Raising a lower bound for paired electrons, a few operators at a time: the valence electrons of the molecule [BeH][K] with its Be–K bond stretched to 3.10 Å

The molecule BeHK (SMILES [BeH][K]), with its Be–K bond stretched from 2.73 to 3.10 Å. It lies along z. Bond lengths in Å: Be–H 1.35. We keep 4 electrons in 9 localized RHF/def2-SVP orbitals, and freeze the other 20. Filled in the mean field: 1 = σ(Be–H), 2 = σ(Be–K). Empty: 3 = sp(K), 4 = px(K), 5 = py(K), 6 = σ*(Be–K), 7 = px(Be), 8 = py(Be), 9 = σ*(Be–H).

We keep only the states in which every orbital is empty or holds a pair (seniority zero), so that each orbital is a pseudospin. Let b_p remove the pair from orbital p, and n_p = b_p†b_p. Operators on different orbitals commute, b_p b_p = 0 and b_p b_p† = 1 − n_p. Then H = Σ ε_p n_p + Σ_(p<q) [V_pq n_p n_q + K_pq (b_p†b_q + b_q†b_p)], where ε is the energy of a pair, V the repulsion of two pairs and K the exchange integral. It is defined by these rounded values, in millihartree, and any others are zero.
ε1 = −2239, ε2 = −1604, ε3 = −608, ε4 = −729, ε5 = −729, ε6 = −1091, ε7 = −1593, ε8 = −1593, ε9 = −1020
V12 = 871, V13 = 382, V14 = 447, V15 = 447, V16 = 747, V17 = 1242, V18 = 1242, V19 = 1769, V23 = 505, V24 = 622, V25 = 622, V26 = 880, V27 = 1075, V28 = 1075, V29 = 953, V34 = 596, V35 = 596, V36 = 507, V37 = 437, V38 = 437, V39 = 406, V45 = 621, V46 = 584, V47 = 544, V48 = 533, V49 = 484, V56 = 584, V57 = 533, V58 = 544, V59 = 484, V67 = 914, V68 = 914, V69 = 817, V78 = 1301, V79 = 1269, V89 = 1269
K12 = 3, K13 = 2, K16 = 2, K17 = 25, K18 = 25, K19 = 117, K23 = 7, K24 = 12, K25 = 12, K26 = 56, K27 = 42, K28 = 42, K29 = 18, K34 = 17, K35 = 17, K36 = 3, K37 = 2, K38 = 2, K39 = 2, K45 = 12, K46 = 24, K47 = 2, K49 = 1, K56 = 24, K58 = 2, K59 = 1, K67 = 16, K68 = 16, K69 = 6, K78 = 20, K79 = 28, K89 = 28

E₀ is the lowest energy of this H for 2 pairs. Leaving out states can only raise the energy, so a lower bound for this H is not one for the whole active space. ⟨H⟩ is linear in the moments, the expectation values of normal-ordered products. As H is real, we can take the state to be real, so that a product and its adjoint have the same moment. Minimizing ⟨H⟩ over all values of the moments that meet a chosen set of necessary conditions is a semidefinite program, and gives a lower bound (the moment or sum-of-squares hierarchy, or bootstrap).

The conditions that we impose are:
- Products of occupations have the moments of some probability distribution over determinants with 2 pairs. Any other moment has the box bounds ±0.5.
- The square O†O has ⟨O†O⟩ ≥ 0 for every real combination O of the operators in a chosen basis, so that their moment matrix ⟨A†B⟩ is positive semidefinite. The basis can hold products of b, b† and n on up to two orbitals. The matrix has a block for each change in the number of pairs: b (with nb), b† (with nb†), b†b (with 1, n and nn), bb and b†b†. A moment enters the program when it first appears in H or in a condition, so a larger basis can bring new unknowns. So we test a candidate on the known part of its matrix, leaving out the operators whose products with it are new moments.

This H is small enough to diagonalize, so we do that first. To make a trial state, we take the main kets of the exact lowest state, and optimize and round their amplitudes. This trial state, which we don't normalize, gives an upper bound. Its kets list the orbitals that hold a pair.
ψ = 200|1 2⟩ − 26|1 6⟩ − 19|1 7⟩ − 19|1 8⟩ − 18|2 9⟩ − 5|2 7⟩ − 5|2 8⟩ − 3|1 4⟩ − 3|1 5⟩ − 2|1 3⟩ − 2|1 9⟩ + 2|6 9⟩ + 2|7 9⟩ + 2|8 9⟩
Its energy is U ≈ −2999.303, and its correlation energy, counted from its first ket, is 27. The orbitals hold 1.98, 1.93, 0.00, 0.00, 0.00, 0.03, 0.02, 0.02 and 0.02 electrons. By the gap we mean U minus the lower bound, and by a gain or loss a rise or fall of the lower bound. We also use E₀ to judge our progress and decide when to stop.

We start with an empty basis. The bound is then −3558.

At each step we look for single operators or small groups that would rule out the current minimizer, and shortlist them, mainly by cheap estimates that use ψ. We try each candidate by solving again, and keep the one that raises the bound most per operator. Those that we show or work through are picked afterwards: the winner, and a sample that favours large gains and violations. Choices are made before rounding, and ties or very near ties are broken arbitrarily. Gains, losses and computed bounds follow from the rounded gaps, so a very small gain or loss shows as zero. Moments, matrix entries, weights and other diagnostics are each rounded from unrounded values, so they can disagree in the last digits, or show as zero when small. Numbers are computed in floating point unless they are called proved. Proved bounds are rounded outwards, and the windows between them come from the printed numbers, as do percentages. By the minimizer we mean the optimal moments, taken near their analytic centre if they aren't unique.

The dual solution is a certificate: it writes ⟨H⟩ as the bound plus nonnegative terms, such as weighted squares. A term's slack is its value in ψ, so the slacks add up to the gap and show where the bound, or ψ, falls short. In a tight certificate, an operator's square can therefore have a large weight only if the operator nearly annihilates ψ. A certificate's split into squares isn't unique, so squares that we quote in different places can come from different splits. In tables, O combines the new operators, and perhaps some already in the basis, so that its square has a negative average at the minimizer.

Step 1. The gap is 559. We try 12 candidates, and show 7.
Terms with most slack, taking at most one from each block: 234(0.5 + ⟨b1†b9⟩) has 96; 112(0.5 + ⟨b2†b6⟩) has 42; 84(0.5 + ⟨b2†b7⟩) has 34.
The off-diagonal moments that lower the minimizer's energy most, relative to ψ, are ⟨b1†b9⟩ = −0.5 (−0.09 in ψ; coefficient 234 in ⟨H⟩, counting every term with this moment), ⟨b2†b6⟩ = −0.5 (−0.13 in ψ; coefficient 112 in ⟨H⟩) and ⟨b2†b7⟩ = −0.5 (−0.09 in ψ; coefficient 84 in ⟨H⟩).
add | O | ⟨O†O⟩ | in ψ | gain
n1, b1†b9 | b1†b9 + 0.4 n1 | −0.24 | 0.10 | 107
b1, b7, b9 | b7 + b9 + 0.6 b1 | −1.8 | 0.24 | 158
b1, b8, b9 | b8 + b9 + 0.6 b1 | −1.8 | 0.24 | 158
b1, b9 | b9 + 0.4 b1 | −0.24 | 0.10 | 107
b3, b4, b6 | b3 + b4 + b6 | −3.0 | 0.02 | 44
b3, b5, b6 | b3 + b5 + b6 | −3.0 | 0.02 | 44
n1b9†, n9b1† | n9b1† + 0.4 n1b9† | −0.24 | 0.10 | 107
We keep n1 and b1†b9. To see why b1†b9 and n1 go together, note that b1†b9|2 9⟩ = n1|1 2⟩. These kets have amplitudes −18 and 200 in ψ, so they cancel in b1†b9 + 0.09 n1. Its square averages to 0.000012 in ψ, against 0.0080 for b1†b9 alone. The new certificate has n1 in the square of b1†b9 + 0.09 n1, with weight 1311, and its cross terms with n1 supply all of the coefficient 234 of ⟨b1†b9⟩ in ⟨H⟩.

Step 2. The gap is 452. We try 15 candidates, and show 9.
(a) The minimizer has ⟨b6†b7⟩ = −0.5 (0.01 in ψ; coefficient 32 in ⟨H⟩), ⟨b2†b7⟩ = −0.5 (−0.09 in ψ; coefficient 84 in ⟨H⟩), ⟨b2†b6⟩ = −0.5 (−0.13 in ψ; coefficient 112 in ⟨H⟩), ⟨n2⟩ = 1, ⟨n6⟩ = 0 and ⟨n7⟩ = 0. For O = b6 + b7 + 0.6 b2,
⟨O†O⟩ = ⟨n6⟩ + ⟨n7⟩ + 0.36⟨n2⟩ + 2⟨b6†b7⟩ + 1.2⟨b2†b6⟩ + 1.2⟨b2†b7⟩ = 0.00 + 0.00 + 0.36 − 1.00 − 0.60 − 0.60 = −1.84, against 0.14 in ψ.
Adding b2, b6 and b7 would constrain ⟨b2†b6⟩, ⟨b2†b7⟩ and ⟨b6†b7⟩, whose box-bound terms have slack 42 + 34 + 16 = 92. They gain 102.
(b) The minimizer has ⟨b1†b8⟩ = −0.5 (−0.02 in ψ; coefficient 50 in ⟨H⟩), ⟨n1⟩ = 0.99, ⟨n8⟩ = 0 and ⟨n1n8⟩ = 0. For O = b1†b8 + 0.4 n1,
⟨O†O⟩ = [⟨n8⟩ − ⟨n1n8⟩] + 0.16⟨n1⟩ + 0.8⟨b1†b8⟩ = 0.00 + 0.16 − 0.40 = −0.24, against 0.14 in ψ.
Adding b1†b8 would bring in the new moment ⟨n1b8†b9⟩, and constrain ⟨b8†b9⟩ and ⟨b1†b8⟩, whose box-bound terms have slack 28 + 24 = 52. It gains 23.
Gains from other candidates: b1†b6 → 2; b1†b7 → 23; b2, b6 and b8 → 102; b2, b7 and b8 → 95; b3, b4 and b7 → 21; b3, b5 and b8 → 21; n2b6† and n6b2† → 48.
We keep b2, b6 and b7. Note that b6|1 6⟩ = b2|1 2⟩. These kets have amplitudes −26 and 200 in ψ, so they cancel in b6 + 0.13 b2. Its square averages to 0.00002 in ψ, against 0.016 for b6 alone. The new certificate has b2 in the square of b6 + 0.75 b7 + 0.21 b2, with weight 265, and its cross terms with b2 supply all of the coefficient 112 of ⟨b2†b6⟩ in ⟨H⟩.

Step 3. The gap is 350. We try 18 candidates, and show 10.
Terms with most slack: 84(0.5 + ⟨b2†b8⟩) has 34; 56(0.5 + ⟨b7†b9⟩) has 28.
(a) The minimizer has ⟨b7†b8⟩ = −0.5 (0.01 in ψ; coefficient 40 in ⟨H⟩), ⟨b7†b9⟩ = −0.5 (0.00 in ψ; coefficient 56 in ⟨H⟩), ⟨b8†b9⟩ = −0.5 (0.00 in ψ; coefficient 56 in ⟨H⟩), ⟨n7⟩ = 0.01, ⟨n8⟩ = 0 and ⟨n9⟩ = 0.01. For O = b7 + b8 + b9,
⟨O†O⟩ = ⟨n7⟩ + ⟨n8⟩ + ⟨n9⟩ + 2⟨b7†b8⟩ + 2⟨b7†b9⟩ + 2⟨b8†b9⟩ = 0.01 + 0.00 + 0.01 − 1.00 − 1.00 − 1.00 = −2.98, against 0.06 in ψ.
Adding b8 and b9 would constrain ⟨b2†b8⟩, ⟨b7†b9⟩, ⟨b8†b9⟩, ⟨b7†b8⟩ and 3 more, whose box-bound terms have slack 34 + 28 + 28 + 20 + 40 = 150. They gain 152, and separately they gain 74 and 49.
(b) The minimizer has ⟨b4†b5⟩ = −0.5 (0.00 in ψ; coefficient 24 in ⟨H⟩), ⟨b3†b4⟩ = −0.5 (0.00 in ψ; coefficient 34 in ⟨H⟩), ⟨b3†b5⟩ = −0.5 (0.00 in ψ; coefficient 34 in ⟨H⟩), ⟨n3⟩ = 0, ⟨n4⟩ = 0 and ⟨n5⟩ = 0. For O = b3 + b4 + b5,
⟨O†O⟩ = ⟨n3⟩ + ⟨n4⟩ + ⟨n5⟩ + 2⟨b3†b4⟩ + 2⟨b3†b5⟩ + 2⟨b4†b5⟩ = 0.00 + 0.00 + 0.00 − 1.00 − 1.00 − 1.00 = −3.00, against less than 0.01 in ψ.
Adding b3, b4 and b5 would bring in the new moment ⟨b5†b7⟩, and constrain ⟨b4†b6⟩, ⟨b5†b6⟩, ⟨b3†b4⟩, ⟨b3†b5⟩ and 7 more, whose box-bound terms have slack 24 + 24 + 17 + 17 + 49 = 131. They gain 131, and separately they gain 11, 37 and 35.
Gains from other candidates: b1†b3 → 2; b1†b8 → 23; b1 and b8 → 124; b3 → 11; b4 → 37; b8 → 74; b9 → 49; n7b9† and n9b7† → 27.
We keep b8 and b9. Note that b8|1 8⟩ = b2|1 2⟩. These kets have amplitudes −19 and 200 in ψ, so they cancel in b8 + 0.095 b2. Its square averages to 0.00061 in ψ, against 0.0093 for b8 alone. The new certificate has b8 in the square of b8 + 0.11 b2 + 0.07 b9 + 0.05 b7 + …, with weight 399, and its cross terms with b8 supply all of the coefficient 84 of ⟨b2†b8⟩ in ⟨H⟩.

Step 4. The gap is 198.3. We try 19 candidates, and show 10.
(a) The minimizer has ⟨b5†b6⟩ = −0.5 (0.00 in ψ; coefficient 48 in ⟨H⟩), ⟨n5⟩ = 0, ⟨n6⟩ = 0.02 and ⟨n5n6⟩ = 0. For O = n5b6† + n6b5†,
⟨O†O⟩ = [⟨n5⟩ − ⟨n5n6⟩] + [⟨n6⟩ − ⟨n5n6⟩] + 2⟨b5†b6⟩ = 0.00 + 0.02 − 1.00 = −0.98, against 0.02 in ψ.
Adding n5b6† and n6b5† would constrain ⟨b5†b6⟩, whose box-bound term has slack 24. They gain 24.0.
(b) The minimizer has ⟨b4†b7⟩ = −0.5 (0.00 in ψ; coefficient 4 in ⟨H⟩), ⟨n4⟩ = 0 and ⟨n7⟩ = 0.01. For O = b4 + b7,
⟨O†O⟩ = ⟨n4⟩ + ⟨n7⟩ + 2⟨b4†b7⟩ = 0.00 + 0.01 − 1.00 = −0.99, against 0.01 in ψ.
Adding b4 would bring in the new moment ⟨b4†b8⟩, and constrain ⟨b4†b6⟩, ⟨b2†b4⟩, ⟨b4†b7⟩ and ⟨b4†b9⟩, whose box-bound terms have slack 24 + 12 + 2 + 1 = 39. It gains 38.9.
(c) The minimizer has ⟨b1†b7⟩ = −0.5 (−0.02 in ψ; coefficient 50 in ⟨H⟩), ⟨b1†b8⟩ = −0.5 (−0.02 in ψ; coefficient 50 in ⟨H⟩), ⟨n1⟩ = 0.99, ⟨n8⟩ = 0.01 and ⟨b7†b8⟩ = 0.01. For O = b7 + b8 + 0.7 b1,
⟨O†O⟩ = ⟨n7⟩ + ⟨n8⟩ + 0.49⟨n1⟩ + 2⟨b7†b8⟩ + 1.4⟨b1†b7⟩ + 1.4⟨b1†b8⟩ = 0.01 + 0.01 + 0.49 + 0.02 − 0.70 − 0.70 = −0.87, against 0.46 in ψ.
Adding b1 would constrain ⟨b1†b7⟩, ⟨b1†b8⟩, ⟨b1†b2⟩ and ⟨b1†b6⟩, whose box-bound terms have slack 24 + 24 + 3 + 2 = 53. It gains 51.7.
Gains from other candidates: b1†b3 → 2.0; b1†b6 → 1.9; b1†b7 → 19.9; b3 → 16.0; b3, b4 and b5 → 139.7; b3 and b5 → 71.8; n4b6† and n6b4† → 24.0.
We keep b1. Note that b9|2 9⟩ = b1|1 2⟩. These kets have amplitudes −18 and 200 in ψ, so they cancel in b9 + 0.09 b1. Its square averages to 0.00011 in ψ, against 0.0081 for b9 alone. The new certificate has b1 in the square of b9 + 0.21 b7 + 0.21 b8 + 0.11 b1 + …, with weight 1031, and its cross terms with b1 supply all of the coefficient 50 of ⟨b1†b7⟩ in ⟨H⟩.

Step 5. The gap is 146.6. We try 21 candidates, and show 9.
Slack in each block or other part of the certificate, leaving out any that rounds to zero: box bounds 145, determinants 1, b 1.
(a) The minimizer has ⟨b1†b2⟩ = 0.5 (0.01 in ψ; coefficient 6 in ⟨H⟩), ⟨n1⟩ = 0.99, ⟨n2⟩ = 0.95 and ⟨n1n2⟩ = 0.95. For O = b1 − 0.9 n2b1 − 0.5 b2,
⟨O†O⟩ = ⟨n1⟩ + 0.81⟨n1n2⟩ + 0.25⟨n2⟩ − 1.8⟨n1n2⟩ − ⟨b1†b2⟩ = 0.99 + 0.77 + 0.24 − 1.71 − 0.50 = −0.21, against 0.28 in ψ.
Adding n2b1 would bring in 4 new moments. It gains 2.0.
(b) The minimizer has ⟨b4†b5⟩ = −0.5 (0.00 in ψ; coefficient 24 in ⟨H⟩), ⟨b3†b4⟩ = −0.5 (0.00 in ψ; coefficient 34 in ⟨H⟩), ⟨b3†b5⟩ = −0.5 (0.00 in ψ; coefficient 34 in ⟨H⟩), ⟨n3⟩ = 0, ⟨n4⟩ = 0, ⟨n5⟩ = 0, ⟨n9⟩ = 0.01, ⟨b3†b9⟩ = −0.5, ⟨b4†b9⟩ = −0.5 and ⟨b5†b9⟩ = −0.5. For O = b3 + b4 + b5 + b9,
⟨O†O⟩ = ⟨n3⟩ + ⟨n4⟩ + ⟨n5⟩ + ⟨n9⟩ + 2⟨b3†b4⟩ + 2⟨b3†b5⟩ + 2⟨b3†b9⟩ + 2⟨b4†b5⟩ + 2⟨b4†b9⟩ + 2⟨b5†b9⟩ = 0.01 (diagonal) − 6.00 (cross terms) = −5.99, against 0.01 in ψ.
Adding b3, b4 and b5 would bring in 4 new moments, and constrain ⟨b4†b6⟩, ⟨b5†b6⟩, ⟨b3†b4⟩, ⟨b3†b5⟩ and 13 more, whose box-bound terms have slack 24 + 24 + 17 + 17 + 59 = 141. They gain 141.7, and separately they gain 17.9, 38.9 and 38.9.
Gains from other candidates: b6†b4 and n6 → 24.0; b3 → 17.9; b4 → 38.9; b5 → 38.9; n1b2 → 3.0; n3b4† and n4b3† → 17.0; n4b6† and n6b4† → 24.0.
We keep b3, b4 and b5. Note that b4|1 4⟩ = b2|1 2⟩. These kets have amplitudes −3 and 200 in ψ, so they cancel in b4 + 0.015 b2. Its square averages to 0.0000020 in ψ, against 0.00022 for b4 alone. The new certificate has b4 in the square of b4 + 0.05 b6 + 0.04 b3 + 0.03 b2 + …, with weight 467, and its cross terms with b4 supply all of the coefficient 48 of ⟨b4†b6⟩ in ⟨H⟩.

Step 6. The gap is 4.94. We try 23 candidates, and show 8.
Slack by part: box bounds 3.09, determinants 1.01, b 0.84.
Terms with most slack: 6.2(0.5 − ⟨b1†b2⟩) has 3.1; the square of b7 + b8 + 0.21 b2 + 0.17 b9 + … with weight 207 has 0.8.
(a) The minimizer has ⟨b1†b2⟩ = 0.5 (0.01 in ψ; coefficient 6 in ⟨H⟩), ⟨n2⟩ = 0.95 and ⟨n1n2⟩ = 0.95. For O = b2† − n2b1†,
⟨O†O⟩ = [1 − ⟨n2⟩] + [⟨n2⟩ − ⟨n1n2⟩] − 2⟨b1†b2⟩ = 0.05 + 0.00 − 1.00 = −0.95, against 0.03 in ψ.
Adding b2† and n2b1† would constrain ⟨b1†b2⟩, whose box-bound term has slack 3.09. They gain 3.12.
(b) The minimizer has ⟨n1⟩ = 0.99. For O = b1†b2 − 0.4 n1,
⟨O†O⟩ = [⟨n2⟩ − ⟨n1n2⟩] + 0.16⟨n1⟩ − 0.8⟨b1†b2⟩ = 0.00 + 0.16 − 0.40 = −0.24, against 0.16 in ψ.
Adding b1†b2 would bring in the new moment ⟨n1b2†b9⟩, and constrain ⟨b1†b2⟩, whose box-bound term has slack 3.09. It gains 2.95.
(c) For O = b2 − 0.9 n1b2 − 0.5 b1,
⟨O†O⟩ = ⟨n2⟩ + 0.81⟨n1n2⟩ + 0.25⟨n1⟩ − 1.8⟨n1n2⟩ − ⟨b1†b2⟩ = 0.95 + 0.77 + 0.25 − 1.71 − 0.50 = −0.24, against 0.26 in ψ.
Adding n1b2 would bring in 7 new moments. It gains 2.95.
Gains from other candidates: b1†b2, b2†b1 and n2 → 3.12; n2b1 → 1.96; b1† and b2† → 3.01; b1† and n1b2† → 3.02; n1b2† and n2b1† → 3.12.
We keep b1†b2.

If a square averages to −v at the minimizer, forcing it up to zero should raise the bound by about kv²/2, where k is its stiffness. A new operator often gains more than that, since it allows other squares too. One extra solve gives the stiffness of every square: 1/k = gᵀ(∇²Φ)⁻¹g, where g is the gradient of that average with respect to the independent moments, and Φ = −μ Σ log det is the interior-point solver's barrier, summed over the blocks and scalar inequalities, at the central path's point with μ = gap/200. These estimates can be a poor guide, so we leave them out at steps where box bounds account for much of the gap, and out of a step's table, or its set of worked examples, if that has an estimate far above the gap.

Step 7. The gap is 1.991. We try 17 candidates, and show 11.
Terms with most slack: the square of b7 + b8 + 0.21 b2 + 0.17 b9 + … with weight 207 has 0.8; the square of b1†b2 − 0.06 n1 with weight 55 has 0.6; 411⟨n2n7⟩ has 0.25.
(a) The minimizer has ⟨b1†b2⟩ = 0.056 (0.01 in ψ; coefficient 6 in ⟨H⟩), ⟨n1⟩ = 0.99, ⟨n2⟩ = 0.959 and ⟨n1n2⟩ = 0.956. For O = b1†b2 − 0.6 n1 + 0.6 n2,
⟨O†O⟩ = [⟨n2⟩ − ⟨n1n2⟩] + 0.36⟨n1⟩ + 0.36⟨n2⟩ − 1.2⟨b1†b2⟩ − 0.72⟨n1n2⟩ = 0.003 + 0.356 + 0.345 − 0.067 − 0.688 = −0.051, against 0.018 in ψ.
Adding n2 would bring in the new moment ⟨n2b1†b9⟩, and give the enlarged matrix the lowest eigenvalue −0.030, whose eigenvector's square has stiffness 390, which suggests a gain of 0.18. It gains 0.170.
(b) The minimizer has ⟨b1†b7⟩ = −0.059 (−0.024 in ψ; coefficient 50 in ⟨H⟩), ⟨n1⟩ = 0.9917, ⟨n7⟩ = 0.01, ⟨n9⟩ = 0.01, ⟨b1†b9⟩ = −0.090 and ⟨b7†b9⟩ = 0.01. For O = b1† + 0.1 b9† + 0.06 b7†,
⟨O†O⟩ = [1 − ⟨n1⟩] + 0.01[1 − ⟨n9⟩] + 0.0036[1 − ⟨n7⟩] + 0.2⟨b1†b9⟩ + 0.12⟨b1†b7⟩ + 0.012⟨b7†b9⟩ = 0.0083 + 0.0099 + 0.0036 − 0.0180 − 0.0071 + 0.0001 = −0.0032, against 0.0020 in ψ.
Adding b1†, b7† and b9† would give eigenvalue −0.0033 and stiffness 54000, so we expect 0.29. They gain 0.550.
(c) The minimizer has ⟨n7⟩ = 0.0121 and ⟨n1n7⟩ = 0.0096. For O = b1†b7 + 0.06 n1,
⟨O†O⟩ = [⟨n7⟩ − ⟨n1n7⟩] + 0.0036⟨n1⟩ + 0.12⟨b1†b7⟩ = 0.00250 + 0.00357 − 0.00708 = −0.00101, against 0.0014 in ψ.
Adding b1†b7 would bring in the new moments ⟨n1b2†b7⟩ and ⟨n1b7†b9⟩, and give eigenvalue −0.0010 and stiffness 3400, so we expect 0.002. It gains 0.000.
Gains from other candidates: the constant, b2†b1 and b9†b1 → 0.160; the constant and b2†b6 → 0.168; n1n2 → 0.170; n1b7 → 0.000; n1b8 → 0.000; b1†, b8† and b9† → 0.550; b1†, n1b2† and n2b1† → 0.170; n1b2† and n2b1† → 0.170.
We keep b1†, b7† and b9†. The new certificate has b9† in the square of b1† + 0.09 b9† + 0.03 b7†, with weight 317, and its cross terms with b9† supply 58 of the coefficient 234 of ⟨b1†b9⟩ in ⟨H⟩.

Step 8. The gap is 1.441. We try 22 candidates, and show 8.
Slack by part: determinants 0.17, b†b 0.55, b 0.50, b† 0.22.
Terms with most slack: the square of b1†b2 − 0.04 n1 with weight 55 has 0.55; the square of b8 + 0.26 b7 + 0.15 b9 + 0.14 b2 + … with weight 375 has 0.44.
(a) The minimizer has ⟨n1n2⟩ = 0.9610 (0.957 in ψ), ⟨b1†b2⟩ = 0.039 (0.005 in ψ; coefficient 6 in ⟨H⟩), ⟨n2⟩ = 0.9626, ⟨n4⟩ = 0.0003, ⟨n2n4⟩ = 0 and ⟨b2†b4⟩ = −0.017. For O = b1†b2 − b2†b4 − 0.06,
⟨O†O⟩ = [⟨n2⟩ − ⟨n1n2⟩] + [⟨n4⟩ − ⟨n2n4⟩] + 0.0036 − 0.12⟨b1†b2⟩ + 0.12⟨b2†b4⟩ = 0.00160 + 0.00030 + 0.00360 − 0.00468 − 0.00204 = −0.00122, against 0.010 in ψ.
Adding the constant and b2†b4 would bring in the new moments ⟨n1b2†b4⟩ and ⟨b1†b4†b2b9⟩, and give eigenvalue −0.00066 and stiffness 300000, so we expect 0.065. They gain 0.084, though neither helps alone.
(b) The minimizer has ⟨b1†b8⟩ = −0.058 (−0.024 in ψ; coefficient 50 in ⟨H⟩), ⟨n1⟩ = 0.9907, ⟨n8⟩ = 0.01, ⟨n9⟩ = 0.01, ⟨b1†b9⟩ = −0.091 and ⟨b8†b9⟩ = 0.01. For O = b1† + 0.1 b9† + 0.06 b8†,
⟨O†O⟩ = [1 − ⟨n1⟩] + 0.01[1 − ⟨n9⟩] + 0.0036[1 − ⟨n8⟩] + 0.2⟨b1†b9⟩ + 0.12⟨b1†b8⟩ + 0.012⟨b8†b9⟩ = 0.0093 + 0.0099 + 0.0036 − 0.0182 − 0.0070 + 0.0001 = −0.0023, against 0.0020 in ψ.
Adding b8† would give eigenvalue −0.0033 and stiffness 58000, so we expect 0.32. It gains 0.570.
Gains from other candidates: the constant and b2†b6 → 0.084; n2 → 0.085; n1n2 → 0.085; b2† → 0.071; n1b2† → 0.062; n1b2† and n2b1† → 0.085.
We keep b8†. The new certificate has b8† in the square of b1† + 0.09 b9† + 0.03 b7† + 0.03 b8†, with weight 316, and its cross terms with b8† supply 20 of the coefficient 50 of ⟨b1†b8⟩ in ⟨H⟩.

Step 9. The gap is 0.871. We try 20 candidates, and show 11.
Slack by part: determinants 0.16, b†b 0.51, b 0.13, b† 0.07.
Terms with most slack: the square of b1†b2 + … with weight 55 has 0.51.
(a) The minimizer has ⟨b1†b2⟩ = 0.023 (0.005 in ψ; coefficient 6 in ⟨H⟩), ⟨n1n2⟩ = 0.965 (0.957 in ψ), ⟨n1⟩ = 0.990 and ⟨n2⟩ = 0.966. For O = b1†b2 − 0.5 n1 + 0.5 n1n2,
⟨O†O⟩ = [⟨n2⟩ − ⟨n1n2⟩] + 0.25⟨n1⟩ + 0.25⟨n1n2⟩ − ⟨b1†b2⟩ − 0.5⟨n1n2⟩ = 0.0010 + 0.2475 + 0.2413 − 0.0230 − 0.4825 = −0.0157, against 0.012 in ψ.
Adding n1n2 would bring in the new moment ⟨n2b1†b9⟩, and give eigenvalue −0.011 and stiffness 340, so we expect 0.021. It gains 0.029.
(b) The minimizer has ⟨n7n8⟩ = 0.0017 (0.0000 in ψ), ⟨b7†b8⟩ = 0.00967 (0.00933 in ψ; coefficient 40 in ⟨H⟩), ⟨n7⟩ = 0.0097 and ⟨n8⟩ = 0.0097. For O = b8 − 0.9 b7 − 0.7 n7b8,
⟨O†O⟩ = ⟨n8⟩ + 0.81⟨n7⟩ + 0.49⟨n7n8⟩ − 1.8⟨b7†b8⟩ − 1.4⟨n7n8⟩ = 0.00970 + 0.00786 + 0.00083 − 0.01741 − 0.00238 = −0.00140, against 0.00009 in ψ.
Adding n7b8 would bring in 7 new moments, and give eigenvalue −0.00063 and stiffness 600000, so we expect 0.12. It gains 0.083.
Gains from other candidates: n2 → 0.029; b8†b7 and n8 → 0.083; n1b9 → 0.055; n8b7 → 0.083; b2† and b6† → 0.015; b2†, n1b2† and n2b1† → 0.098; n1b2† → 0.013; n7b8† and n8b7† → 0.083; b1b2 and b1b9 → 0.055.
We keep n7b8. The new certificate has n7b8 in the square of n7b8 + 0.8 b7 − 0.8 b8, with weight 238.

Step 10. The gap is 0.788. We try 21 candidates, and show 11.
(a) The minimizer has ⟨b1†b2⟩ = 0.019 (0.005 in ψ; coefficient 6 in ⟨H⟩), ⟨n1n2⟩ = 0.9653 (0.957 in ψ), ⟨n1⟩ = 0.990 and ⟨n2⟩ = 0.966. For O = b1†b2 − 0.5 n1 + 0.45 n2,
⟨O†O⟩ = [⟨n2⟩ − ⟨n1n2⟩] + 0.25⟨n1⟩ + 0.2025⟨n2⟩ − ⟨b1†b2⟩ − 0.45⟨n1n2⟩ = 0.0007 + 0.2475 + 0.1956 − 0.0190 − 0.4344 = −0.0096, against 0.016 in ψ.
Adding n2 would bring in the new moment ⟨n2b1†b9⟩, and give eigenvalue −0.0081 and stiffness 430, so we expect 0.014. It gains 0.022.
(b) For O = n2b1† − 0.4 n1b2† − 0.2 b2†,
⟨O†O⟩ = [⟨n2⟩ − ⟨n1n2⟩] + 0.16[⟨n1⟩ − ⟨n1n2⟩] + 0.04[1 − ⟨n2⟩] − 1.2⟨b1†b2⟩ + 0.16[⟨n1⟩ − ⟨n1n2⟩] = 0.0007 + 0.0040 + 0.0014 − 0.0228 + 0.0040 = −0.0127, against 0.015 in ψ.
Adding b2†, n1b2† and n2b1† would bring in 5 new moments, and give eigenvalue −0.016 and stiffness 67, so we expect 0.009. They gain 0.081, and separately they gain 0.012, 0.010 and 0.000.
(c) The minimizer has ⟨n1b2†b9⟩ = −0.014 (−0.010 in ψ; coefficient 0 in ⟨H⟩) and ⟨n1n9⟩ = 0. For O = n1b9 + 0.01 b2,
⟨O†O⟩ = ⟨n1n9⟩ + 0.0001⟨n2⟩ + 0.02⟨n1b2†b9⟩ = 0.000000 + 0.000097 − 0.000280 = −0.000183, against 0.000001 in ψ.
Adding n1b9 would bring in 7 new moments, and give eigenvalue −0.00031 and stiffness 870000, so we expect 0.042. It gains 0.073.
Gains from other candidates: the constant and b2†b4 → 0.022; the constant and b2†b5 → 0.022; b9†b2 and n1n9 → 0.073; n1n2 → 0.022; n8b4 → 0.004; b2† and b6† → 0.012; n1b2† → 0.010; b1b2 and b1b9 → 0.073.
We keep n1b9.

With 18 operators added, the bound is −3000.018 and the gap is 0.715. We stop here to keep the program small.

To see which of the first 9 choices still matter, we take each out of the final basis in turn:
operators | gain when added | loss if removed now
n1, b1†b9 | 107 | 0.327
b2, b6, b7 | 102 | 313
b8, b9 | 152 | 138.7
b1 | 51.7 | 5.85
b3, b4, b5 | 141.7 | 141.6
b1†b2 | 2.95 | 0.327
b1†, b7†, b9† | 0.550 | 1.259
b8† | 0.570 | 0.669
n7b8 | 0.083 | 0.101

For a proof in whole numbers, we take the conditions that we chose, and leave out operators or split blocks wherever that loses little. We then search for whole numbers near their sum-of-squares certificate for 20⟨H⟩, by lattice reduction and simulated annealing. Each Gram matrix Z below is given by its lower triangle. It is positive semidefinite, since in Gaussian elimination no pivot is negative, and a zero pivot has only zeros beside it, and so Σ Z_AB ⟨A†B⟩ ≥ 0.

b1†b2: 888
b1†b9: 228 62
Pivots: 888, 3.5

n1b9: 39413
b9: −13343 16917
b3: 0 40 8190
b6: 0 120 60 8096
b7: 0 540 40 320 7955
b8: 0 540 40 320 394 7955
b4: 0 20 340 480 40 0 7892
b5: 0 20 340 480 0 40 240 7892
n7b8: 0 0 0 0 3781 −3783 0 0 4724
b2: 228 132 140 1120 840 840 240 240 0 318
b1: −1251 1600 40 40 279 279 0 0 0 60 164
Pivots: 39413, 12400, 8190, 8094, 7919, 7903, 7850, 7845, 940, 0.02, 0.004

b1†: 8174
b9†: 740 67
b7†: 221 20 6
b8†: 221 20 6 6
Pivots: 8174, 0.007, 0.02, 0

Subtract the averages of all these from 20⟨H⟩. For example, these coefficients of 20⟨H⟩ split as follows:
⟨b1†b7⟩: 1000 = 558 (b) + 442 (b†)
⟨b1†b8⟩: 1000 = 558 (b) + 442 (b†)
⟨b1†b9⟩: 4680 = 3200 (b) + 1480 (b†)
⟨b2†b6⟩: 2240 = 2240 (b)
⟨b2†b7⟩: 1680 = 1680 (b)
⟨b2†b8⟩: 1680 = 1680 (b)
The part of the remainder that has only occupations is −8253 − 36770⟨n1⟩ − 33286⟨n2⟩ − 20350⟨n3⟩ − 22472⟨n4⟩ − 22472⟨n5⟩ − 29916⟨n6⟩ − 39809⟨n7⟩ − 39809⟨n8⟩ − 37312⟨n9⟩ + 18308⟨n1n2⟩ + 7640⟨n1n3⟩ + 8940⟨n1n4⟩ + 8940⟨n1n5⟩ + 14940⟨n1n6⟩ + 24840⟨n1n7⟩ + 24840⟨n1n8⟩ + 22715⟨n1n9⟩ + 10100⟨n2n3⟩ + 12440⟨n2n4⟩ + 12440⟨n2n5⟩ + 17600⟨n2n6⟩ + 21500⟨n2n7⟩ + 21500⟨n2n8⟩ + 19060⟨n2n9⟩ + 11920⟨n3n4⟩ + 11920⟨n3n5⟩ + 10140⟨n3n6⟩ + 8740⟨n3n7⟩ + 8740⟨n3n8⟩ + 8120⟨n3n9⟩ + 12420⟨n4n5⟩ + 11680⟨n4n6⟩ + 10880⟨n4n7⟩ + 10660⟨n4n8⟩ + 9680⟨n4n9⟩ + 11680⟨n5n6⟩ + 10660⟨n5n7⟩ + 10880⟨n5n8⟩ + 9680⟨n5n9⟩ + 18280⟨n6n7⟩ + 18280⟨n6n8⟩ + 16340⟨n6n9⟩ + 28862⟨n7n8⟩ + 25380⟨n7n9⟩ + 25380⟨n8n9⟩.
Its lowest values on determinants are −60001 on n1n2, −59999 on n1n6, −59994 on n7n9, −59994 on n8n9, −59992 on n1n7 and −59992 on n1n8.
Every other moment cancels.
So E₀ ≥ −60001/20. The computed bound was −3000.018, so this shorter proof gives up 0.032.

With the trial state, we have proved −3000.050 ≤ E₀ ≤ −2999.303, a window of 0.747, or 2.8% of ψ's correlation energy. Our earlier diagonalization gave E₀ ≈ −2999.406, so the lower bound is off by 0.644 and the upper by 0.103.